Rydberg blockade on a 21-site patch of the Lieb lattice, at detuning Δ = 0

21 atoms sit on a square grid of spacing 1 (dots are empty):
  .  1  .  .  .  .  .  2  .
  .  3  .  4  .  5  .  6  .
  7  8  9 10 11 12 13 14 15
  . 16  . 17  . 18  . 19  .
  . 20  .  .  .  .  . 21  .
A radius of 1.6 blockades 36 pairs. No such pair may be doubly excited. In units of half the Rabi frequency, H = −Σ σˣᵢ − Δk on the allowed configurations, where k counts excited atoms and Δ = 0. Bound the lowest energy E₀.

Bounds, including those on Hψ/ψ, ⟨k⟩ and the cliques' levels, are rounded outwards (lower ones down, upper ones up). Widths come from the printed bounds.

Keeping the blockade only inside the cliques {1}, {2}, {3,7,8}, {4}, {5,11}, {6,14,15}, {9,10,17}, {12,13,18}, {16,20}, {19,21} enlarges the space, which can only lower the energy. Each clique is then a superatom whose drive grows as √size, with lowest level −√3 > −1.733, −√2 > −1.415 and −√1 = −1, so E₀ ≥ −4×1.733 − 3×1.415 − 3×1 = −14.177.

Off-diagonal elements are ≤ 0, so E₀ ≥ min Hψ/ψ for any ψ > 0 (Barta). The N(k) configurations with k excitations leave at most F(k) atoms free to be excited. Take ψ = 0.7ᵏ. Then Hψ/ψ (last column) is lowest for an excited set that leaves the most free:
k | N | such a set | its free atoms | F | −k/0.7 − 0.7F ≥
0 | 1 | {} | {1…21} | 21 | −14.7
1 | 21 | {1} | {2,4…21} | 19 | −14.73
2 | 174 | {1,2} | {4,5,7…21} | 17 | −14.76
3 | 741 | {1,2,20} | {4,5,7…15,17,18,19,21} | 15 | −14.79
4 | 1794 | {1,2,7,20} | {4,5,9…15,17,18,19,21} | 13 | −14.82
5 | 2597 | {1,2,7,20,21} | {4,5,9…15,17,18} | 11 | −14.85
6 | 2289 | {1,2,7,15,20,21} | {4,5,9…13,17,18} | 9 | −14.88
7 | 1217 | {1,2,4,5,17,18,20} | {7,8,14,15,19,21} | 6 | −14.2
8 | 375 | {1,2,4,5,7,17,18,20} | {14,15,19,21} | 4 | −14.23
9 | 61 | {1,2,4,5,7,17,18,20,21} | {14,15} | 2 | −14.26
10 | 4 | {1,2,4,5,7,14,17,18,20,21} | {} | 0 | −14.29
So this ψ gives E₀ ≥ −14.88. From above, ψ = 0.65ᵏ weights the rows by N×0.4225ᵏ ≈ 1, 8.87, 31.1, 55.9, 57.2, 35.0, 13.0, 2.92, 0.381, 0.0262, 0.000725. The unrounded weights give ⟨k⟩ ≥ 3.624, so E₀ ≤ −(2/0.65)⟨k⟩ ≤ −11.15.

Now let ψ be any function of k. Barta gives E₀ ≥ −14.72 if every ratio r(k) = ψ(k+1)/ψ(k) has F(k)r(k) ≤ 14.72 − k/r(k−1). Rounding each down:
  r(0) = 14.72/21 → 0.7009
  r(1) = (14.72 − 1/0.7009)/19 → 0.6996
  r(2) = (14.72 − 2/0.6996)/17 → 0.6977
  r(3) = (14.72 − 3/0.6977)/15 → 0.6946
  r(4) = (14.72 − 4/0.6946)/13 → 0.6893
  r(5) = (14.72 − 5/0.6893)/11 → 0.6787
  r(6) = (14.72 − 6/0.6787)/9 → 0.6532
  r(7) = (14.72 − 7/0.6532)/6 → 0.6672
  r(8) = (14.72 − 8/0.6672)/4 → 0.6823
  r(9) = (14.72 − 9/0.6823)/2 → 0.7646
and finally 14.72 − 10/0.7646 ≈ 1.6 ≥ 0. This is a tridiagonal eigenproblem with squared off-diagonals (k+1)F(k) = 21, 38, 51, 60, 65, 66, 63, 48, 36, 20. Rayleigh's upper bound replaces F(k) by its mean (k+1)N(k+1)/N(k), giving 21, 2²×174/21 ≈ 33.1, 3²×741/174 ≈ 38.3, 4²×1794/741 ≈ 38.7, 5²×2597/1794 ≈ 36.2, 6²×2289/2597 ≈ 31.7, 7²×1217/2289 ≈ 26.1, 8²×375/1217 ≈ 19.7, 9²×61/375 ≈ 13.2, 10²×4/61 ≈ 6.56.

Or each excited atom brings its own factor:
atoms | neighbours | factor | true occupation ≈
1, 2, 20, 21 | 1: {3} | 0.86 | 0.41
4, 5, 17, 18 | 4: {9,10,11} | 0.74 | 0.34
7, 15 | 7: {3,8,16} | 0.61 | 0.21
3, 6, 16, 19 | 3: {1,7,8,9} | 0.51 | 0.06
8, 14 | 8: {3,7,9,16} | 0.61 | 0.16
10, 12 | 10: {4,9,11,17} | 0.37 | 0.07
9, 13 | 9: {3,4,8,10,16,17} | 0.56 | 0.04
11 | 11: {4,5,10,12,17,18} | 0.56 | 0.01
Of the 9274 configurations, none is worse than the first of these three:
  {1,2,8,10,12,14,20,21} excited, none free: −4/0.86 − 2/0.61 − 2/0.37 ≥ −13.336
  {1,2,7,10,12,14,20,21} excited, none free: −4/0.86 − 2/0.61 − 2/0.37 ≥ −13.336
  {1,2,7,10,12,15,20,21} excited, none free: −4/0.86 − 2/0.61 − 2/0.37 ≥ −13.336
So E₀ ≥ −13.336, against −14.88 with one factor.

Barta's and Rayleigh's bounds, each optimized separately, with parameters counted after symmetry and widths relative to the 11.799 that driving provably gains:
  ψ(k), from the two tridiagonal eigenvalues (10 parameters): [−14.7181, −11.1862], 30%
  a factor per excited atom (8 parameters, 0.1 s): [−13.2990, −11.7644], 13%
  × a function of k (17 parameters, 0.2 s): [−13.0523, −11.7685], 11%
  × a factor per free atom (24 parameters, 0.6 s): [−11.9238, −11.7977], 1.1%
  × pair factors at distance 2 in the blockade graph (34 parameters, 1 s): [−11.8809, −11.7980], 0.70%
  eigenvector (all 9274 configurations): [−11.7991, −11.7990]

Elsewhere ψ(k) gives [−4.72, −4.31] at Δ = −4, [−27.54, −23.26] at Δ = 2 and [−201.00, −200.32] at Δ = 20. For large Δ the ends approach −10Δ − 20/Δ and −10Δ − 6.56/Δ.